Charge transfer with three strictly correlated electrons on 8 sites of a square lattice

A finite lattice model has three electrons, at most one per site. The sites are A (1,0), B (1,2), C (0,3), D (1,3), E (3,0), F (4,0), G (3,1), H (4,1):

    A   E F
        G H
    B
  C D

The gate-screened pair energy 200(1/r − 1/√(r² + 16)) is rounded to w = 151, 94, 55, 46, 30, 27, 24, 18, 13, 11, 9 at squared distances r² = 1, 2, 4, 5, 8, 9, 10, 13, 18, 20, 25. For 0 ≤ x ≤ 0.75 the mean occupations are ρ = A 0.4, B 0.75 − x, C 0.1, D 0.25, E 0.45, F x, G 0.9 − x, H 0.15 + x. A plan is a mixture of configurations (lists of occupied sites) with these means, and V(x) is the least mean repulsion of any plan.

The pair energies are
   B  C   D  E   F   G   H
A 55 24  27 55  27  46  24
B    94 151 30  18  46  24
C       151 13   9  18  11
D           18  13  30  18
E              151 151  94
F                   94 151
G                      151

Lower bounds. For a potential u on the sites, let c be the least of repulsion minus summed u over the 56 configurations. Averaging over a plan gives V(x) ≥ c + Σ u_i ρ_i(x), a line of slope u_F + u_H − u_B − u_G. Each u below is optimal at the stated x, and a configuration that attains c is in brackets.
1. At x = 0, u = (0, 70, 11, 26, 80, 11, 153, 74) has c = 147 − 223 = −76 (ABG) and Σuρ = 244.9 − 138x, so V ≥ 168.9 − 138x.
2. At x = 0.75, u = (46, 34, 0, 16, 240, 282, 240, 275) has c = 167 − 568 = −401 (AFG) and Σuρ = 413.15 + 283x, so V ≥ 12.15 + 283x.
3. Lines 1 and 2 cross at x ≈ 0.37, where u = (46, 34, 0, 16, 107, 80, 168, 134) has c = 103 − 230 = −127 (ADG) and Σuρ = 267.35 + 12x, so V ≥ 140.35 + 12x.
4. Lines 1 and 3 cross at x ≈ 0.19, where u = (54, 45, 0, 15, 148, 79, 212, 133) has c = 88 − 266 = −178 (ACG) and Σuρ = 336.45 − 45x, so V ≥ 158.45 − 45x.
5. Lines 2 and 3 cross at x ≈ 0.47, where u = (46, 34, 0, 16, 107, 149, 168, 203) has c = 69 − 265 = −196 (ADH) and Σuρ = 277.7 + 150x, so V ≥ 81.7 + 150x.
6. Lines 1 and 4 cross at x ≈ 0.11, where u = (59, 59, 0, 15, 139, 70, 212, 133) has c = 147 − 330 = −183 (ABG) and Σuρ = 344.9 − 68x, so V ≥ 161.9 − 68x.
7. Lines 3 and 4 cross at x ≈ 0.32, where u = (46, 37, 0, 16, 141, 80, 205, 134) has c = 103 − 267 = −164 (ADG) and Σuρ = 318.2 − 28x, so V ≥ 154.2 − 28x.
8. Lines 2 and 5 cross at x ≈ 0.52, where u = (46, 34, 0, 16, 179, 221, 240, 275) has c = 167 − 507 = −340 (AFG) and Σuρ = 385.7 + 222x, so V ≥ 45.7 + 222x.
9. Lines 3 and 7 cross at x ≈ 0.35, where u = (46, 34, 0, 16, 141, 80, 202, 134) has c = 103 − 264 = −161 (ADG) and Σuρ = 313.25 − 22x, so V ≥ 152.25 − 22x.

Upper bounds. At both ends, and wherever the highest line changes, a plan attains it:
x = 0: 0.35 BEG + 0.25 ADG + 0.15 ABG + 0.1 BCG + 0.1 BEH + 0.05 BGH costs 0.35·227 + 0.25·103 + 0.15·147 + 0.1·158 + 0.1·148 + 0.05·221 = 168.9.
Lines 1 and 6, x = 7/70 = 0.1: 0.25 ADG + 0.25 BEG + 0.2 BEH + 0.1 ACG + 0.1 BFG + 0.05 ABG + 0.05 BGH costs 0.25·103 + 0.25·227 + 0.2·148 + 0.1·88 + 0.1·158 + 0.05·147 + 0.05·221 = 155.1.
Lines 6 and 4, x = 3.45/23 = 0.15: 0.25 ADG + 0.25 BEH + 0.2 BEG + 0.15 BFG + 0.1 ACG + 0.05 AGH costs 0.25·103 + 0.25·148 + 0.2·227 + 0.15·158 + 0.1·88 + 0.05·221 = 151.7.
Lines 4 and 7, x = 4.25/17 = 0.25: 0.35 BEH + 0.25 ADG + 0.15 BFG + 0.1 AFG + 0.1 CEG + 0.05 AGH costs 0.35·148 + 0.25·103 + 0.15·158 + 0.1·167 + 0.1·182 + 0.05·221 = 147.2.
Lines 7 and 9, x = 1.95/6 = 0.325: 0.425 BEH + 0.175 ADG + 0.175 AFG + 0.075 CFG + 0.075 DFG + 0.05 AGH + 0.025 CEG costs 0.425·148 + 0.175·103 + 0.175·167 + 0.075·121 + 0.075·137 + 0.05·221 + 0.025·182 = 145.1.
Lines 9 and 3, x = 11.9/34 = 0.35: 0.4 BEH + 0.2 AFG + 0.15 ADG + 0.1 CFG + 0.05 AGH + 0.05 DEH + 0.05 DFG costs 0.4·148 + 0.2·167 + 0.15·103 + 0.1·121 + 0.05·221 + 0.05·130 + 0.05·137 = 144.55.
Lines 3 and 5, x = 58.65/138 = 0.425: 0.325 BEH + 0.275 AFG + 0.125 DEH + 0.1 CFG + 0.075 ADH + 0.05 AGH + 0.05 DFG costs 0.325·148 + 0.275·167 + 0.125·130 + 0.1·121 + 0.075·69 + 0.05·221 + 0.05·137 = 145.45.
Lines 5 and 8, x = 36/72 = 0.5: 0.25 BEH + 0.2 AFG + 0.2 DEH + 0.15 AFH + 0.1 CFG + 0.05 AGH + 0.05 DFG costs 0.25·148 + 0.2·167 + 0.2·130 + 0.15·202 + 0.1·121 + 0.05·221 + 0.05·137 = 156.7.
Lines 8 and 2, x = 33.55/61 = 0.55: 0.25 DEH + 0.2 AFG + 0.2 AFH + 0.2 BEH + 0.1 CFG + 0.05 FGH costs 0.25·130 + 0.2·167 + 0.2·202 + 0.2·148 + 0.1·121 + 0.05·396 = 167.8.
x = 0.75: 0.4 AFH + 0.25 DEH + 0.2 EFH + 0.1 CFG + 0.05 FGH costs 0.4·202 + 0.25·130 + 0.2·396 + 0.1·121 + 0.05·396 = 224.4.
Mixing neighbouring plans attains it in between, so V is exact throughout. Its greatest sag below its end-to-end chord is 54.9, and relative to that the largest gap was 50% with 2 lines, 13% with 3, 12% with 4, 3.0% with 5 to 7 and 0.23% with 8.

At a kink two potentials are optimal, so their difference stops a combination of counts n from fluctuating:
x | slope | in every optimal plan
0.1 | −138 → −68 | n(BCD) = 1
0.15 | −68 → −45 | 9n(EF) − 5n(A) − 14n(B) = −5, and also n(AB) = 1
0.25 | −45 → −28 | 9n(AB) + 8n(EG) + n(C) = 17, and also n(ABC) = 1
0.325 | −28 → −22 | n(BG) = 1
0.35 | −22 → 12 | n(EG) = 1
0.425 | 12 → 150 | n(FH) = 1
0.5 | 150 → 222 | n(EFGH) = 2
0.55 | 222 → 283 | n(EF) = 1
For any bias b between 12 and 150, V(x) − bx is least at x = 0.425.